A Delsarte–Yudin test of a cyclic code of length 21 and dimension 7 over GF(2) as a ground state of 1/r on S²⁰

N = 128 classical particles lie on the unit sphere in ℝ²¹, and r is the chord between two. The energy E sums 1/r over all 8128 pairs, and E₀ is its minimum. The candidate is the sequences of length 21 over GF(2) that obey the linear recurrence with characteristic polynomial z⁷ + z⁶ + z⁵ + z⁴ + z³ + 1, with each symbol replaced by ±1 and the whole vector normalized.

Bounds are rounded outwards (lower ones down, upper ones up). Unlike other decimals, differences from a bound (also as percentages) use its printed value.

Words that differ in w places have the inner product 1 − (2/21)w. The code is linear, and listing it gives each word's partners as 21 at w = 8, 42 at w = 9, 42 at w = 12, 21 at w = 13, 1 at w = 21.

With t = x·y = 1 − r²/2, a pair has f(t) = 1/(2 − 2t)^(1/2). The zonal polynomials of S²⁰ are P₁ = t, P₂ = (21t² − 1)/20, P₃ = (23t³ − 3t)/20, P₄ = (575t⁴ − 138t² + 3)/440, … Decimals are calculated from unrounded values, and then rounded.
t | partners n | f | P₂ | P₃ | P₄
−1 | 1 | 0.5 | 1 | −1 | 1
−5/21 | 21 | 0.63548891 | 1/105 | 187/9261 | −0.0067620
−1/7 | 42 | 0.66143783 | −1/35 | 31/1715 | 127/132055
1/7 | 42 | 0.76376262 | −1/35 | −31/1715 | 127/132055
5/21 | 21 | 0.81009259 | 1/105 | −187/9261 | −0.0067620
So E/N = ½ Σ n f = 45.357815. The candidate's structure factors S_k = 1 + Σ n P_k are S₁ = 0, S₂ = 0, S₃ = 0, S₄ = 16640/9261, so it's a 3-design. Any configuration's S_k are sums of squares, and for h = Σ c_k P_k,
2E/N = 128c₀ − h(1) + Σ n (f − h) + Σ_(k≥1) c_k S_k.
A bound needs h ≤ f and c₁, c₂, … ≥ 0.

In an ideal 3-design, the 127 partners would have Σt = −1, Σt² = 107/21, Σt³ = −1. Gauss quadrature puts them at the roots of 1113t² + 210t − 43, that is at −0.3124, 0.1237, with weights 38.32, 88.68. Let h touch f nearby. The divided differences of f at −1/3, −1/3, 1/7, 1/7 are
order 0: 0.61237244, 0.61237244, 0.76376262, 0.76376262
order 1: 0.22963966, 0.31791938, 0.44552819
order 2: 0.1853874, 0.26797851
order 3: 0.17344133
Newton's products expand as
t + 1/3 = 1/3 + P₁
(t + 1/3)² = 10/63 + (2/3) P₁ + (20/21) P₂
(t + 1/3)²(t − 1/7) = 4/441 + (212/1449) P₁ + (220/441) P₂ + (20/23) P₃
So h = 0.71991873 + 0.37860708 P₁ + 0.26308345 P₂ + 0.15081855 P₃. The slack f − h = (t + 1/3)²(t − 1/7)² f⁽⁴⁾(ξ)/24 is nonnegative, like every derivative of f. Hence E₀/N ≥ (128c₀ − h(1))/2 ≈ (128 × 0.71991873 − 1.5124278)/2, and
45.3185 ≤ E₀/N ≤ 45.3579.

These bounds differ by 0.0394, which is 9.0% of the 0.438 saved over random positions. Of the slack, 59.2% comes from t = −1, 4.4% from t = −5/21, 21.2% from t = −1/7 and 15.2% from t = 5/21. The candidate is not a ground state: numerical descent reaches a verified E/N ≤ 45.3293, which is below the candidate's E/N by 0.0285, or 72% of the gap. So 45.3185 ≤ E₀/N ≤ 45.3293.

Lower degrees give 44.72 (degree 1, contacts at −0.008) and 45.10 (degree 2, contacts at −1, 0.033).